The order of the levels of a one-electron model of Si

In the continuum in three dimensions, H = −½∇² + V(r) in atomic units, with V(r) = −(1 + 13/(1 + 2.2(e^(1.4r) − 1)))/r. The parameters are round model values. A level's label starts with its number of radial nodes plus ℓ + 1. In what order do the bound levels come, as 14 spin-½ particles fill them, and how short a proof does each step have?

Bounds are rounded outwards (lower ones down, upper ones up), and each staircase's heights away from the curve that it bounds, sometimes with an extra margin. Gaps between levels come from the printed numbers.

At a fixed energy ε, w = √r times the radial function obeys w″ = Qw in the variable ln r, with Q = (ℓ + ½)² + 2r²(V − ε). By Sturm's theorem its zeros count the sector's levels below ε, and raising Q can only remove zeros. So a staircase above Q can prove that one level is below ε, and a staircase below Q that the next is above. The table lists consecutive levels from a validated integration, with the running number of states. It then gives the gap to the next level, between the middles of their intervals and relative to the lower one's binding energy, a separating ε, and the fewest steps found for the two staircases, with at most 60 each and round radii.

level | E between | states | gap | ε | steps
1s | −65.87 and −65.86 | 2 | 92% | −23 | 5 + 4
2s | −5.145 and −5.144 | 4 | 30% | −4.1 | 35 + 28
2p | −3.616 and −3.615 | 10 | 90% | −1.3 | 6 + 8
3s | −0.3668 and −0.3667 | 12 | 54% | −0.23 | 20 + 17
3p | −0.1695 and −0.1694 | 18 | 42% | −0.13 | 14 + 15
4s | −0.09803 and −0.09802 | 20 | 33% | −0.08 | 20 + 11
4p | −0.06528 and −0.06527 | 26 | 13% | −0.059 | 29 + 17
3d | −0.05673 and −0.05672 | 36 | 18% | −0.054 | 18 + 27
5s | −0.04674 and −0.04673 | 38 | – | – | –
In this model the 14 particles leave four places free in 3p.

Two of these pairs of staircases are written out below. On a step of height ±k², let a be k times its length in ln r. Then y = w′/w becomes k(y + k tanh a)/(k + y tanh a) for +k², and k(y − k tan a)/(k + y tan a) for −k². A finite first step starts w at y = k, and the last step adds a zero if it's entered with y < −k. A wall is an infinitely high step, which starts w at zero or ends the count. Each row gives the radius where a step ends, its height (proved in interval arithmetic), a, the new y and the zeros so far. The proof itself uses unrounded a and y.

For 3p < −0.13, Q = 2.25 − 2r + 0.26r² − 130r/(11e^(1.4r) − 6), and a staircase above Q must give at least two zeros:
r | height | a | y | zeros
0.07 | 2.26 | – | 1.503 | 0
0.12 | 0.63 | 0.4278 | 1.034 | 0
0.17 | −0.21 | 0.1596 | 0.7042 | 0
0.225 | −0.86 | 0.2599 | 0.3807 | 0
0.285 | −1.41 | 0.2807 | 0.03508 | 0
0.38 | −1.86 | 0.3923 | −0.5237 | 0
1.7 | −2.35 | 2.297 | 0.8690 | 1
3.1 | −1.93 | 0.8346 | −0.3930 | 1
4.2 | −1.7 | 0.3960 | −1.073 | 1
5.3 | −1.08 | 0.2417 | −1.784 | 1
6.6 | 0.37 | 0.1334 | −2.787 | 1
8.5 | 4.04 | 0.5085 | −5.272 | 1
13.5 | 22.64 | 2.201 | 7.749 | 2
∞ | wall | – | – | 2

For 4s > −0.13, Q = 0.25 − 2r + 0.26r² − 130r/(11e^(1.4r) − 6), and a staircase below Q must give at most three zeros:
r | height | a | y | zeros
0.0039 | 0.14 | – | 0.3742 | 0
0.0099 | −0.02 | 0.1317 | 0.2632 | 0
0.018 | −0.23 | 0.2867 | 0.1048 | 0
0.0285 | −0.49 | 0.3217 | −0.1224 | 0
0.042 | −0.8 | 0.3468 | −0.4688 | 0
0.06 | −1.18 | 0.3874 | −1.107 | 0
0.089 | −1.72 | 0.5171 | −3.564 | 0
0.24 | −3.54 | 1.866 | 0.3620 | 1
0.34 | −4.18 | 0.7121 | −1.217 | 1
2.85 | −4.94 | 4.726 | 3.936 | 3
5.2 | −3.97 | 1.198 | −0.1919 | 3
6.6 | −3.17 | 0.4245 | −1.048 | 3
8.2 | −1.64 | 0.2780 | −1.843 | 3
10.5 | 1.33 | 0.2851 | −2.738 | 3
∞ | 7.91 | – | k ≈ 2.812 | 3

For 4s < −0.08, Q = 0.25 − 2r + 0.16r² − 130r/(11e^(1.4r) − 6), and a staircase above Q must give at least four zeros:
r | height | a | y | zeros
0.0063 | 0.26 | – | 0.5099 | 0
0.013 | 0.08 | 0.2049 | 0.4156 | 0
0.021 | −0.1 | 0.1517 | 0.3059 | 0
0.0295 | −0.3 | 0.1862 | 0.1834 | 0
0.039 | −0.51 | 0.1994 | 0.03720 | 0
0.052 | −0.73 | 0.2458 | −0.1752 | 0
0.069 | −1.01 | 0.2843 | −0.4940 | 0
0.092 | −1.35 | 0.3343 | −1.053 | 0
0.23 | −1.76 | 1.216 | 4.061 | 1
0.32 | −3.45 | 0.6134 | 1.084 | 1
0.44 | −4.08 | 0.6432 | −0.3064 | 1
4.8 | −4.58 | 5.114 | 3.540 | 3
7.6 | −5.71 | 1.098 | −0.2907 | 3
8.8 | −4.95 | 0.3262 | −1.092 | 3
10 | −3.74 | 0.2472 | −1.842 | 3
11.5 | −1.58 | 0.1757 | −2.791 | 3
13 | 1.3 | 0.1398 | −3.989 | 3
15.5 | 7.7 | 0.4881 | −7.824 | 3
23 | 38.9 | 2.461 | 7.097 | 4
∞ | wall | – | – | 4

For 4p > −0.08, Q = 2.25 − 2r + 0.16r² − 130r/(11e^(1.4r) − 6), and a staircase below Q must give at most two zeros:
r | height | a | y | zeros
0.078 | 0.47 | – | 0.6856 | 0
0.12 | −0.22 | 0.2021 | 0.4537 | 0
0.17 | −0.87 | 0.3249 | 0.1199 | 0
0.23 | −1.46 | 0.3652 | −0.3297 | 0
0.33 | −2.14 | 0.5281 | −1.362 | 0
1.35 | −3.01 | 2.444 | 0.05525 | 1
2.85 | −2.79 | 1.248 | −4.495 | 1
9.7 | −4.02 | 2.456 | −1.007 | 2
12 | −2.1 | 0.3083 | −1.886 | 2
15 | 1.28 | 0.2525 | −2.732 | 2
∞ | 8.24 | – | k ≈ 2.871 | 2